Density-matrix conditions for a 2×3 ladder in the Hubbard model

The six sites have one orbital each, and the seven bonds are 1–2–3, 4–5–6, 1–4, 2–5 and 3–6. The Hamiltonian is H = −t Σ hᵢⱼ + U Σ nᵢ↑nᵢ↓, where hᵢⱼ = Σσ (c†ᵢσ cⱼσ + h.c.) hops along a bond. Here t = 1 and U = 8, so energies are in units of t.

We bound E₀, the lowest energy of this finite lattice model with four electrons and any spin, by minimizing ⟨H⟩ under conditions that every two-electron density matrix obeys. The dual solutions are verified in interval arithmetic.

Bounds are rounded outwards (lower ones down, upper ones up). Gaps, gains and their percentages come from the printed numbers.

The one-electron levels are ±2.414, ±1 and ±0.414, so four free electrons close a shell below a gap of 0.586. The best determinant found, which breaks spin symmetry with |n↑ − n↓| up to 0.70, gives E₀ ≤ −3.571 and a numerical eigenvector of spin 0 over 225 determinants gives E₀ ≤ −4.580, a correlation energy of 1.009.

Averaged over spin rotations and the four permutations of the sites that preserve H, the one- and two-electron density matrices have 117 distinct entries, which fix ⟨H⟩ and are tied by ⟨Σnᵢ⟩ = 4 and ⟨c†c(Σnᵢ − 4)⟩ = 0. Condition D asks for ⟨A†A⟩ ≥ 0 for every combination A of products cc, which gives blocks of 21 singlet and 15 triplet pairs. Alone, it lets all 6 electron pairs take the ground state of two electrons with the one-body terms divided by 3. That energy is at least −1.3502 for a singlet and −1.1381 for a triplet, so E₀ ≥ 6×(−1.3502) = −8.1012. This puts 3.43 electrons in one orbital.

Q does the same for c†c†, and G for c†c less a constant, with 36 charge and 36 spin operators. T1 and T2 ask for ⟨A†A + AA†⟩ ≥ 0 with A made of ccc or of c†cc, in which three-electron terms cancel; T2 has 216 spin-½ and 90 spin-3/2 operators. Symmetry splits the blocks further.

conditions | largest block | seconds | E₀ ≥ | gap/correlation energy
DQ | 8 | 0.06 | −5.613 | 102%
DG | 10 | 0.1 | −5.013 | 43%
DQG | 10 | 0.1 | −4.995 | 41%
DQG + T1 | 18 | 0.2 | −4.843 | 26%
DQG + T2 terms within a bond | 14 | 0.1 | −4.983 | 40%
DQG + T2 terms on any two sites | 26 | 0.2 | −4.889 | 31%
DQG + T1 + T2 | 56 | 0.8 | −4.682 | 10%

The optima found violate the missing conditions by these lowest eigenvalues, for A with a unit vector of coefficients over distinct products of spin orbitals.

optimum | Q (singlet, triplet) | G (charge, spin) | T1 (spin ½, 3/2) | T2 (spin ½, 3/2)
D | −0.82, −0.82 | −0.60, −3.4 | −0.93, −0.93 | −3.4, −3.4
DQ | imposed | −0.17, −0.24 | −0.098, −0.072 | −0.28, −0.30
DG | −0.049, ≥ 0 | imposed | −0.073, −0.012 | −0.13, −0.036
DQG | imposed | imposed | −0.048, −0.0010 | −0.10, −0.042
DQG + T1 | imposed | imposed | imposed | −0.038, −0.035

A most violated T2 operator at the DQG optimum has 4%, 45% and 51% of its weight on one, two and three sites. Of the 0.313 that T1 and T2 gain together, T1 alone brings 49% and T2 within bonds 4%. Taking one block out of DQG lowers its unrounded bound by 2.419 for D's singlets, 0.262 for G's spin block, 0.060 for G's charge block, 0.026 for D's triplets and 0.018 for Q's singlets, and by under 0.001 for Q's triplets. Some of the uncertified optimal moments compare with the symmetry-averaged trial state's as follows.

moment | DQ | DQG | all five | trial state
⟨n₁⟩ | 0.697 | 0.684 | 0.700 | 0.724
⟨n₂⟩ | 0.606 | 0.632 | 0.600 | 0.551
⟨n₁↑n₁↓⟩ | 0.005 | 0.008 | 0.013 | 0.017
⟨n₂↑n₂↓⟩ | 0.003 | 0.010 | 0.013 | 0.014
⟨h₁₂⟩ | 0.679 | 0.737 | 0.717 | 0.671
⟨h₁₄⟩ | 1.081 | 0.873 | 0.844 | 0.903
⟨h₂₅⟩ | 0.950 | 0.714 | 0.746 | 0.852
⟨S₁·S₂⟩ | −0.090 | −0.089 | −0.067 | −0.029
⟨S₁·S₄⟩ | −0.386 | −0.185 | −0.242 | −0.343
⟨S₂·S₅⟩ | −0.236 | −0.099 | −0.114 | −0.146
natural occupation 1 | 1.866 | 1.751 | 1.735 | 1.717
natural occupation 2 | 1.587 | 1.319 | 1.370 | 1.553
natural occupation 3 | 0.242 | 0.563 | 0.510 | 0.373
natural occupation 4 | 0.134 | 0.160 | 0.193 | 0.235

As U varies, the first three rungs give these lower bounds.

U | best determinant | trial spin | E₀ ≤ | DQ | DG | DQG | last gap/correlation energy
−4 | −10.334 | 0 | −11.222 | −25.436 | −11.330 | −11.329 | 12%
1 | −6.1433 | 0 | −6.2285 | −6.335 | −6.2391 | −6.2356 | 8.3%
2 | −5.479 | 0 | −5.776 | −6.067 | −5.827 | −5.815 | 13%
4 | −4.536 | 0 | −5.175 | −5.804 | −5.366 | −5.347 | 27%
8 | −3.571 | 0 | −4.580 | −5.613 | −5.013 | −4.995 | 41%
16 | −3.414 | 0 | −4.152 | −5.496 | −4.786 | −4.770 | 84%